Certifying the spin gap of a 2×6 ladder in the attractive Hubbard model

The 12 sites have one orbital each, and the 16 bonds are 1–2–3–4–5–6, 7–8–9–10–11–12, 1–7, 2–8, 3–9, 4–10, 5–11 and 6–12. The Hamiltonian is H = −t Σ hᵢⱼ + U Σ nᵢ↑nᵢ↓, where hᵢⱼ = Σσ (c†ᵢσ cⱼσ + h.c.) hops along a bond. Here t = 1 and U = −2, so energies are in units of t.

For 10 electrons in this finite lattice model, E(S) is the lowest energy with total spin S. Which spin lies lowest, and by how much?

Bounds are rounded outwards (lower ones down, upper ones up). Gaps and percentages come from the rounded numbers.

The one-electron levels are ±2.8019, ±2.2470, ±1.4450, ±0.8019, ±0.5550 and ±0.2470, so 10 free electrons close a shell below a gap of 0.3080. Site by site, the frontier orbitals are (0.37, −0.16, −0.30, 0.30, 0.16, −0.37, 0.37, −0.16, −0.30, 0.30, 0.16, −0.37) at −0.5550 and (0.30, 0.37, 0.16, −0.16, −0.37, −0.30, −0.30, −0.37, −0.16, 0.16, 0.37, 0.30) at −0.2470. Lieb's theorem for attraction gives a singlet ground state, but not the size of the gap. The table has the first four of the six possible spins.

S | multiplets | free electrons | E(S) ≤ (Lanczos vector)
0 | 169,884 | −15.70 | −20.763
1 | 283,140 | −15.39 | −20.042
2 | 141,570 | −14.34 | −18.302
3 | 30,030 | −12.34 | −15.272

The trial states suggest Δ = E(1) − E(0) ≈ 0.721, but a positive lower bound on Δ needs a lower bound on E(1) above −20.763. We minimize ⟨H⟩ over moments for which ⟨A†B⟩ is a positive semidefinite matrix, and verify the dual solution in interval arithmetic. The sector enters as ⟨A†Z⟩ = 0 for Z = Σnᵢ − 10 and the total Sᶻ − S and S⁺, which annihilate a multiplet's top state. Moments are averaged over the four permutations of the sites that preserve H. Rung 0 draws A and B from 1, cᵢσ, nᵢ, nᵢ↑nᵢ↓, cᵢ↑cᵢ↓ and the spins Sᵢ, and each later rung adds a family, all together with adjoints, spin-rotated images and i ↔ j.

rung | added | moments | seconds | E(0) ≥ | E(1) ≥ | Δ ≥ | Δ ≤
0 | – | 144 and 255 | 0.1 | −25.702 | −23.394 | −2.631 | 5.660
1 | nᵢ↓cᵢ↑ on the 12 sites | 198 and 363 | 0.2 | −21.546 | −20.848 | −0.085 | 1.504
2 | c†ⱼ↓cᵢ↑cᵢ↓ on the 16 bonds | 474 and 915 | 1.1 | −21.500 | −20.760 | 0.003 | 1.458
3 | nᵢcⱼ↑ on the 16 bonds | 947 and 1847 | 4.3 | −21.152 | −20.440 | 0.323 | 1.110
4 | c†ᵢσ cⱼσ′ and cᵢσ cⱼσ′ on the 16 bonds | 1260 and 2683 | 11 | −21.145 | −20.435 | 0.328 | 1.103
5 | Sᶻᵢcⱼ↑ + S⁻ᵢcⱼ↓ on the 16 bonds | 1887 and 3975 | 34 | −21.095 | −20.386 | 0.377 | 1.053

Rung 2 is the first to prove Δ > 0, and the last bracket is 94% as wide as the expected gap. For the other spins, rung 0 without the condition on S⁺ gives E(S) ≥ −20.345 for all S ≥ 2. So the ground state is a singlet, and these bounds put every other spin at least 0.377 higher. The differences of each rung's two lower bounds, 0.698, 0.740, 0.712, 0.710 and 0.709 from rung 1 on, are only estimates. At rung 3, a rotation-invariant mixture with only ⟨S²⟩ ≥ 2 has 947 moments and gives E(1) ≥ −21.152, a loss of 0.712. Keeping Sᶻ = 1 but dropping the condition on S⁺ gives −20.440, with no loss at these digits.

Some uncertified moments at rung 5, beside the symmetry-averaged trial states', are:

moment | S = 0, optimum | S = 0, trial | S = 1, optimum | S = 1, trial
⟨Sᶻ₁⟩ | 0.000 | 0.000 | 0.088 | 0.095
⟨Sᶻ₂⟩ | 0.000 | 0.000 | 0.084 | 0.081
⟨Sᶻ₃⟩ | 0.000 | 0.000 | 0.078 | 0.074
⟨h₁₂⟩ | 0.908 | 0.835 | 1.019 | 1.097
⟨h₁₇⟩ | 1.145 | 1.270 | 1.008 | 0.949
⟨h₂₃⟩ | 1.019 | 1.044 | 1.007 | 1.078
⟨h₂₈⟩ | 0.671 | 0.670 | 0.591 | 0.451
⟨h₃₄⟩ | 0.974 | 0.964 | 0.972 | 1.048
⟨h₃₉⟩ | 0.732 | 0.737 | 0.693 | 0.586
electrons per orbital at −0.8019 | 1.798 | 1.834 | 1.693 | 1.906
electrons per orbital at −0.5550 | 1.482 | 1.681 | 1.167 | 1.003
electrons per orbital at −0.2470 | 0.478 | 0.299 | 0.853 | 0.972
electrons per orbital at 0.2470 | 0.155 | 0.102 | 0.216 | 0.070

For other values of U the first rungs give these lower bounds on Δ.

U | E(0) ≤ | E(1) ≤ | difference | rung 1 | rung 2 | rung 3
−8 | −44.518 | −39.679 | 4.839 | 2.209 | 2.575 | 3.622
1 | −13.784 | −13.557 | 0.227 | −0.067 | −0.044 | 0.018
2 | −12.224 | −12.042 | 0.182 | −0.624 | −0.587 | −0.446
4 | −10.011 | −9.865 | 0.146 | −1.567 | −1.512 | −1.179
8 | −7.802 | −7.679 | 0.123 | −2.507 | −2.440 | −1.694
16 | −6.269 | −6.195 | 0.074 | −3.060 | −3.003 | −1.681